Contact forces on a line: energy bounds for ABCD with masses 4 : 2 : 2 : 1

Particles on a continuous line, at zero total momentum, have H = Σpᵢ²/2mᵢ − Σgᵢⱼ δ(xᵢ − xⱼ), with ħ = 1, masses m_A = 4, m_B = 2, m_C = 2 and m_D = 1, and couplings g_AB = 1, g_AC = 2, g_AD = 4, g_BC = 1, g_BD = 1 and g_CD = 2. Bound the bottom E of the spectrum of ABCD, and test its stability.

Bounds given as decimals are rounded outwards (lower ones down, upper ones up), and decimal values of ε down. Percentages come from the printed numbers.

Pairs. If the kinetic energy is shared out as Σaᵢⱼpᵢⱼ², with pᵢⱼ conjugate to xᵢ − xⱼ, each attractive pair contributes at least −g²/4a. With μ the reduced mass, the naive a = 1/(6μ) drops the pairs' overall motion, and Hall and Post's a = (mᵢ + mⱼ)/(2μΣm) does not. Their optimized version also mixes spectators' momenta into each pᵢⱼ (particles are numbered alphabetically). Percentages are gaps to the best upper bound, relative to its size.
The attractive pairs AB, AC, AD, BC, BD and CD get a = (1/8, 1/8, 5/24, 1/6, 1/4, 1/4) and E ≥ −2 − 8 − 96/5 − 3/2 − 1 − 4 = −357/10 (107%), or a = (1/4, 1/4, 25/72, 2/9, 1/4, 1/4) and E ≥ −1 − 4 − 288/25 − 9/8 − 1 − 4 ≥ −22.65 (31%). With p₁₂ = (p₁ − p₂)/2 + (13/44)p₃ + (15/44)p₄, p₁₃ = (p₁ − p₃)/2 + (2/13)p₂ + (3/13)p₄, p₁₄ = (p₁ − p₄)/2 + (1/4)(p₂ + p₃), p₂₃ = (p₂ − p₃)/2 − (9/52)(p₁ + p₄), p₂₄ = (p₂ − p₄)/2 − (4/29)p₁ − (3/29)p₃ and p₃₄ = (p₃ − p₄)/2 + (1/40)p₁ + (3/40)p₂, the shares can be a = (0.1610, 0.2538, 0.4999, 0.1720, 0.1808, 0.2860), rounded down, and E ≥ −19.83 (15%).

Orderings. Cut space into the orderings of the particles, and split each contact's g into shares y and y′ for the two orderings that meet there. In one ordering, give the particles numbers u that step up by y from left to right. Completing the squares |∂ᵢΨ + 2mᵢuᵢΨ|², with Σmu shifted to 0, absorbs those shares and leaves the energy ε = −2[Σmu² − (Σmu)²/Σm], so E ≥ min ε. One choice is y = g/2. Another is Barta's, 2mᵢuᵢ = −∂ᵢ ln ψ for ψ = exp(−Σκᵢⱼ|xᵢ − xⱼ|) with κ = μg, and then ε is ψ's local energy. Mirror images are counted together.
Here κ = 4/3 (AB), 8/3 (AC), 16/5 (AD), 1 (BC), 2/3 (BD) and 4/3 (CD).
ordering | ε for y = g/2 | 2mu from ψ | its ε
ABCD | −67/9 | −36/5, −1/3, 7/3, 26/5 | −385/18
ABDC | −11 | −36/5, −1/3, 38/15, 5 | −479/30
ACBD | −91/9 | −36/5, 1/3, 5/3, 26/5 | −373/18
ACDB | −19 | −36/5, 1/3, 58/15, 3 | −487/30
ADBC | −283/9 | −36/5, 6/5, 1, 5 | −137/10
ADCB | −43 | −36/5, 6/5, 3, 3 | −117/10
BACD | −11 | −3, −68/15, 7/3, 26/5 | −197/10
BADC | −307/9 | −3, −68/15, 38/15, 5 | −257/18
BCAD | −19 | −3, −3, 4/5, 26/5 | −181/10
BDAC | −283/9 | −3, −58/15, 28/15, 5 | −1477/90
CABD | −7 | −5, −28/15, 5/3, 26/5 | −209/10
CBAD | −115/9 | −5, −1, 4/5, 26/5 | −201/10
Halving is limited by ADCB, where u = (0, 2, 3, 7/2) and E ≥ −2[93/2 − 15²/9] = −43 (149%). Barta's choice is limited by ABCD, and gives E ≥ −385/18 (24%).

Best shares. Maximizing min ε, with y + y′ ≥ g at each contact, is a convex problem, whose solution is rounded here. The last column compares its multipliers with the orderings' probabilities in the best one-term trial state, each rounded so that they add up to 1.
ordering | y | ε | probability
ABCD | 0.711, 0.673, 1.744 | −17.36 | 0.056 / 0.049
ABDC | 0.744, 1.32, 0.256 | −17.36 | 0.046 / 0.048
ACBD | 0.984, 0.327, 1.848 | −17.37 | 0.061 / 0.054
ACDB | 1.008, 1.744, −0.848 | −17.37 | 0.074 / 0.077
ADBC | 1.759, −0.32, 0.928 | −17.37 | 0.053 / 0.056
ADCB | 1.734, 0.256, 0.072 | −17.36 | 0.073 / 0.085
BACD | 0.289, 1.071, 1.835 | −17.38 | 0.117 / 0.111
BADC | 0.256, 1.875, 0.165 | −17.36 | 0.098 / 0.106
BCAD | 0.101, 0.929, 2.266 | −17.36 | 0.130 / 0.131
BDAC | −0.916, 2.125, 0.992 | −17.36 | 0.110 / 0.115
CABD | 1.016, 0.581, 1.916 | −17.37 | 0.088 / 0.080
CBAD | 0.899, 0.419, 2.241 | −17.36 | 0.094 / 0.088
So E ≥ −17.38, and with six decimals in y, E ≥ −17.361 (0.47%, 0.1 s).

Upper bounds. The state exp(−Σ c × gap between neighbours) is continuous if each rate c depends only on the two groups that the gap separates, and an ordering then has weight Π1/c, as does its mirror image.
Barta's ψ has c = 36/5 (A|BCD), 3 (B|ACD), 5 (C|ABD), 26/5 (D|ABC), 113/15 (AB|CD), 103/15 (AC|BD) and 6 (AD|BC), and the weighted mean of its ε gives E ≤ −17.14. Rates (7.6, 3.4, 5.1, 4.9, 7.6, 7, 6.4) give −17.242, and a sum of six such terms gives −17.280 (4.4 s).

Result. The same method bounds the fragments, whose energies are the break-up thresholds. For the whole cluster, −17.361 ≤ E ≤ −17.280. The thresholds obey E(ACD) ≥ −13.275, E(ABD) ≥ −8.444, E(BC) + E(AD) ≥ −6.900 and E(ABC) ≥ −4.741, and the rest are no lower than the last, so ABCD is stable by at least 4.0.